Anticommutation bounds for the Ising–Dzyaloshinskii–Moriya model on a strip of 6 edge-sharing triangles

With Pauli matrices X, Y, Z on 8 sites, H is the sum of
−3ZᵢZⱼ + XᵢYⱼ − YᵢXⱼ on i–j = 1–2, 1–3, 2–3, 2–4, 3–4, 3–5, 4–5, 4–6, 5–6, 5–7, 6–7, 6–8, 7–8
Bound its lowest eigenvalue E₀.

Bounds, including those on the stars' eigenvalues, are rounded outwards (lower ones down, upper ones up). Percentages come from the printed bounds.

The 39 terms alone give E₀ ≥ −13×3 − 26×1 = −65. If strings P anticommute in pairs, (Σ cP)² = Σ c². Split H into such groups, and add up their minima:
  −3Z₁Z₂ − Y₂X₃ + X₂Y₄ ≥ −√11
  X₁Y₂ − 3Z₁Z₃ + X₂Y₃ ≥ −√11
  −Y₁X₂ + X₁Y₃ − 3Z₂Z₃ ≥ −√11
  −Y₁X₃ − Y₃X₄ − 3Z₃Z₅ ≥ −√11
  −3Z₂Z₄ + X₄Y₅ − Y₄X₆ ≥ −√11
  −Y₂X₄ + X₃Y₄ − 3Z₄Z₅ ≥ −√11
  −3Z₃Z₄ − Y₄X₅ + X₄Y₆ ≥ −√11
  X₃Y₅ − 3Z₅Z₆ + X₅Y₇ ≥ −√11
  −Y₃X₅ − Y₅X₆ − 3Z₅Z₇ ≥ −√11
  −3Z₄Z₆ + X₅Y₆ + X₆Y₈ ≥ −√11
  −Y₅X₇ + X₆Y₇ − 3Z₇Z₈ ≥ −√11
  −3Z₆Z₇ − Y₆X₈ + X₇Y₈ ≥ −√11
  −Y₆X₇ − 3Z₆Z₈ − Y₇X₈ ≥ −√11
So E₀ ≥ −13×√11 ≥ −43.117.

Or split H into stars, each with half of each of one site's bonds. Their lowest eigenvalues are at least −3.001 for {1,8}, −4.501 for {2,7} and −6.001 for {3,4,5,6}, so E₀ ≥ −39.008.

From above, take a stabilizer state with Z₁Z₂ = Z₁Z₃ = Z₂Z₄ = Z₃Z₅ = Z₄Z₆ = Z₅Z₇ = Z₆Z₈ = +1. Then Z₂Z₃ = Z₁Z₂·Z₁Z₃ = +1, Z₃Z₄ = Z₁Z₂·Z₁Z₃·Z₂Z₄ = +1, Z₄Z₅ = Z₁Z₂·Z₁Z₃·Z₂Z₄·Z₃Z₅ = +1, Z₅Z₆ = Z₁Z₂·Z₁Z₃·Z₂Z₄·Z₃Z₅·Z₄Z₆ = +1, Z₆Z₇ = Z₁Z₂·Z₁Z₃·Z₂Z₄·Z₃Z₅·Z₄Z₆·Z₅Z₇ = +1 and Z₇Z₈ = Z₁Z₂·Z₁Z₃·Z₂Z₄·Z₃Z₅·Z₄Z₆·Z₅Z₇·Z₆Z₈ = +1. The other 26 terms average 0, as each anticommutes with one of these (X₁Y₂ with Z₁Z₃, Y₁X₂ with Z₁Z₃, X₁Y₃ with Z₁Z₂, Y₁X₃ with Z₁Z₂, X₂Y₃ with Z₁Z₂, Y₂X₃ with Z₁Z₂, X₂Y₄ with Z₁Z₂, Y₂X₄ with Z₁Z₂, …). So E₀ ≤ −13×3 = −39.

Diagonalization certifies −39.00001 ≤ E₀ ≤ −38.99999. Relative to that upper bound, the groups are 11% off, the stars 0.021% and the stabilizer state <0.001%. A moment bound minimizes ⟨H⟩ requiring only ⟨O†O⟩ ≥ 0, for O in the span of 1 and:
  the 24 single Paulis (140 moments after symmetry): E₀ ≥ −61.859, 59% off
  the 39 terms, knowing only which anticommute (Lovász): E₀ ≥ −42.402, 8.7% off
  the terms, with their true products (491 moments, 0.1 s): E₀ ≥ −39.0001, <0.001% off
  + all strings on a site or bond (1821 moments, 2 s): E₀ ≥ −39.0001, <0.001% off
  + products of touching terms (4986 moments, 27 s): E₀ ≥ −39.0001, <0.001% off

Uncertified means of each type of term:
term | Lovász | last relaxation | a ground state
ZZ | 0.920 | 1.000 | 1.000
XY | −0.251 | 0.000 | 0.000
YX | 0.251 | 0.000 | 0.000